Density-matrix conditions for a sawtooth ring of 3 triangles in the Hubbard model

The six sites have one orbital each, and the nine bonds are 1–2–3, 1–3, 1–4, 1–5, 2–4, 2–6, 3–5 and 3–6. The Hamiltonian is H = −Σ tᵢⱼhᵢⱼ + U Σ nᵢ↑nᵢ↓, where hᵢⱼ = Σσ (c†ᵢσ cⱼσ + h.c.) hops along a bond. The hopping tᵢⱼ is −0.5 on 1–4, 1–5, 2–4, 2–6, 3–5 and 3–6, and −1 on the other bonds, with U = 8.

We bound E₀, the lowest energy of this finite lattice model with six electrons and any spin, by minimizing ⟨H⟩ under conditions that every two-electron density matrix obeys. The dual solutions are verified in interval arithmetic.

Bounds are rounded outwards (lower ones down, upper ones up, after a tiny safety margin that can shift even round values). Gaps, gains and their percentages come from the printed numbers.

The one-electron levels are −1.207 (twice), −0.414, 0.207 (twice) and 2.414, so six free electrons close a shell below a gap of 0.621. The best determinant found, with Sᶻ = 1, gives E₀ ≤ −0.749 and a Lanczos vector of spin 0 over 400 determinants gives E₀ ≤ −1.044, a correlation energy of 0.295.

Averaged over spin rotations and the six permutations of the sites that preserve H, the one- and two-electron density matrices have 80 distinct entries, which fix ⟨H⟩ and are tied by ⟨Σnᵢ⟩ = 6 and ⟨c†c(Σnᵢ − 6)⟩ = 0. Condition D asks for ⟨A†A⟩ ≥ 0 for every combination A of products cc, which gives blocks of 21 singlet and 15 triplet pairs. Alone, it lets all 15 electron pairs take the ground state of two electrons with the one-body terms divided by 5. That energy is at least −0.3718 for a singlet and −0.4829 for a triplet, so E₀ ≥ 15×(−0.4829) = −7.2435. This puts 3.00 electrons in one orbital.

Q does the same for c†c†, and G for c†c less a constant, with 36 charge and 36 spin operators. T1 and T2 ask for ⟨A†A + AA†⟩ ≥ 0 with A made of ccc or of c†cc, in which three-electron terms cancel; T2 has 216 spin-½ and 90 spin-3/2 operators. Symmetry splits the blocks further.

conditions | largest block | seconds | E₀ ≥ | gap/correlation energy
DQ | 13 | 0.04 | −2.082 | 352%
DG | 20 | 0.07 | −1.453 | 139%
DQG | 20 | 0.1 | −1.390 | 117%
DQG + T1 | 36 | 0.1 | −1.128 | 28%
DQG + T2 terms within a bond | 31 | 0.09 | −1.269 | 76%
DQG + T2 terms on any two sites | 52 | 0.1 | −1.158 | 39%
DQG + T1 + T2 | 112 | 0.9 | −1.081 | 13%

The optima found violate the missing conditions by these lowest eigenvalues, for A with a unit vector of coefficients over distinct products of spin orbitals.

optimum | Q (singlet, triplet) | G (charge, spin) | T1 (spin ½, 3/2) | T2 (spin ½, 3/2)
D | −2.0, −0.50 | −6.0, −1.0 | −2.0, −0.50 | −6.0, −1.0
DQ | imposed | −0.44, −0.78 | −0.31, −0.29 | −0.79, −0.82
DG | −0.077, −0.0074 | imposed | −0.19, −0.074 | −0.28, −0.18
DQG | imposed | imposed | −0.17, −0.096 | −0.27, −0.15
DQG + T1 | imposed | imposed | imposed | −0.039, −0.071

A most violated T2 operator at the DQG optimum has 1%, 73% and 26% of its weight on one, two and three sites. Of the 0.309 that T1 and T2 gain together, T1 alone brings 85% and T2 within bonds 39%. Taking one block out of DQG lowers its unrounded bound by 0.191 for G's spin block, 0.064 for Q's singlets, 0.048 for D's singlets and 0.017 for G's charge block, and by under 0.001 for D's triplets or Q's triplets. Some of the uncertified optimal moments compare with the symmetry-averaged trial state's as follows.

moment | DQ | DQG | all five | trial state
⟨n₁⟩ | 1.004 | 1.003 | 1.001 | 1.000
⟨n₄⟩ | 0.996 | 0.997 | 0.999 | 1.000
⟨n₁↑n₁↓⟩ | 0.034 | 0.034 | 0.033 | 0.031
⟨n₄↑n₄↓⟩ | 0.013 | 0.012 | 0.007 | 0.006
⟨h₁₂⟩ | −0.582 | −0.486 | −0.443 | −0.432
⟨h₁₄⟩ | −0.490 | −0.349 | −0.241 | −0.218
⟨S₁·S₂⟩ | −0.388 | −0.197 | −0.217 | −0.228
⟨S₁·S₄⟩ | −0.450 | −0.215 | −0.232 | −0.239
natural occupation 2 | 1.527 | 1.382 | 1.288 | 1.260
natural occupation 3 | 1.425 | 1.273 | 1.119 | 1.106
natural occupation 4 | 0.606 | 0.771 | 0.917 | 0.947
natural occupation 5 | 0.606 | 0.771 | 0.917 | 0.947

As U varies, the first three rungs give these lower bounds.

U | best determinant | trial spin | E₀ ≤ | DQ | DG | DQG | last gap/correlation energy
−4 | −13.813 | 0 | −14.469 | −60.001 | −14.690 | −14.664 | 30%
1 | −4.093 | 0 | −4.248 | −4.456 | −4.311 | −4.299 | 33%
2 | −2.697 | 0 | −3.151 | −3.736 | −3.402 | −3.356 | 45%
4 | −1.461 | 0 | −1.818 | −2.907 | −2.373 | −2.289 | 132%
8 | −0.749 | 0 | −1.044 | −2.082 | −1.453 | −1.390 | 117%
16 | −0.375 | 0 | −0.551 | −1.362 | −0.804 | −0.761 | 119%